Quantum bond vibrations in the cation of acenaphthylene, C₁₂H₈⁺

In a Su–Schrieffer–Heeger model without Coulomb terms, 11 π electrons in all, each of spin ½, move on 12 carbon atoms, bonded along 1–2–3–4–5–6–7–8–9–10–11–12–3, 1–11, 7–12. The one-electron matrix h has −t on each of the 14 bonds, and each t is the coordinate of its own untruncated oscillator, with the potential (t − 1)²/κ and the quantum ω. In units of an unstrained bond's hopping, κ = 0.4 and ω = 0.1. Enclose the ground energy E, counted from the free oscillators' zero-point energy.

Bounds are rounded outwards (lower ones down, upper ones up), and both terms of a bond's energy are rounded so as to lower it. The tables' gaps come from the printed numbers.

At t = 1, det(x + h) = (x − 1)(x + 1)(x⁵ + x⁴ − 4x³ − 3x² + 3x + 1)(x⁵ − x⁴ − 8x³ + 7x² + 13x − 9). The occupied Hückel levels are −2.471, −1.688, −1.683, −1.000, −0.831, −0.638, the last singly, which before rounding give −15.981. A Lewis structure that doubles 1–2, 3–12, 4–5, 6–7, 8–9, at t = 1.4, gives E ≤ −5·2.4 = −12.

At any geometry the electrons' energy is at least −tr|X| − μ, with X = h − μ, and tr|X| ≤ tr(A + XA⁻¹X)/2 for every matrix A > 0. That is quadratic in the t's, so H lies above a set of softened harmonic oscillators. For μ = 0 and a diagonal A, each atom adds −A/2. A bond gains −ct², with c the mean of 1/A on its two atoms, and its ground energy is −c/(1 − κc) + (ω/2)(√(1 − κc) − 1).
A = 1.9, as in McClelland's bound, gives E ≥ −12·0.95 − 14(0.6667 + 0.0056) = −20.8122. Better, take A = 1.8 on the eight atoms with two bonds and 2.2 on the four atoms with three bonds:
five bonds of type 2–2: c = 5/9, 1 − κc = 7/9, energy −0.7143 − 0.006
six bonds of type 2–3: c = 50/99, 1 − κc = 79/99, energy −0.633 − 0.0054
three bonds of type 3–3: c = 5/11, 1 − κc = 9/11, energy −0.5556 − 0.0048
So E ≥ −(8·1.8 + 4·2.2)/2 − 5·0.7203 − 6·0.6384 − 3·0.5604 = −20.7131.

From above, relaxing the bonds to t = 1 + κp, with p the bond order, moves the levels to −3.00, −2.11, −2.07, −1.25, −1.04, −0.76, at an elastic cost of 1.862. From the unrounded levels, that determinant gives E ≤ −17.841, and mixing in states with one phonon and one electron–hole pair gives E ≤ −17.878 (20 ms). The tables give upper minus lower bound relative to the upper bound's gain over Hückel, here 1.897. The choice A = |X|, with μ at the Fermi level, makes the inequality exact at one geometry, but here μ lies on the half-filled level, so |X| is singular. The first two rows are worked above, and the last bound is a separate certificate with a full matrix A.
A | E ≥ | gap
a number | −20.8122 | 155%
by number of bonds | −20.7131 | 149%
optimized (10 ms) | −18.153 | 14%

The optimized A leaves frequencies of 0.37, 0.49, 0.65, 0.67, 0.68, 0.71, 0.74, 0.76, 0.77, 0.80, 0.84, 0.85, 0.86, 0.87 times ω. Against the determinant it loses 0.312, 37% of that in the potential's minimum and 63% in zero-point energy, while the phonon admixture gains 0.037. Uncertified:
bonds | relaxed t | mean t in the lower bound
1–2 | 1.21 | 1.24
1–11, 2–3 | 1.22 | 1.20
3–4, 10–11 | 1.24 | 1.24
3–12, 11–12 | 1.17 | 1.18
4–5, 9–10 | 1.25 | 1.25
5–6, 8–9 | 1.28 | 1.27
6–7, 7–8 | 1.21 | 1.21
7–12 | 1.24 | 1.23

one change | range of relaxed t | E ≥, optimized A | E ≤ | gap
ω = 0.03 | as above | −18.003 | −17.853 | 8.0%
ω = 0.3 | as above | −18.492 | −17.937 | 28%
ω = 0.5 | as above | −18.772 | −17.984 | 39%
ω = 1 | as above | −19.374 | −18.076 | 62%
κ = 0.1 | 1.04 to 1.07 | −16.564 | −16.456 | 23%
κ = 0.2 | 1.09 to 1.14 | −17.101 | −16.931 | 18%
κ = 0.3 | 1.13 to 1.21 | −17.629 | −17.405 | 16%
κ = 1.2 | 1.48 to 1.87 | −22.336 | −21.655 | 12%
κ = 1.5 | 1.58 to 2.11 | −23.918 | −23.072 | 12%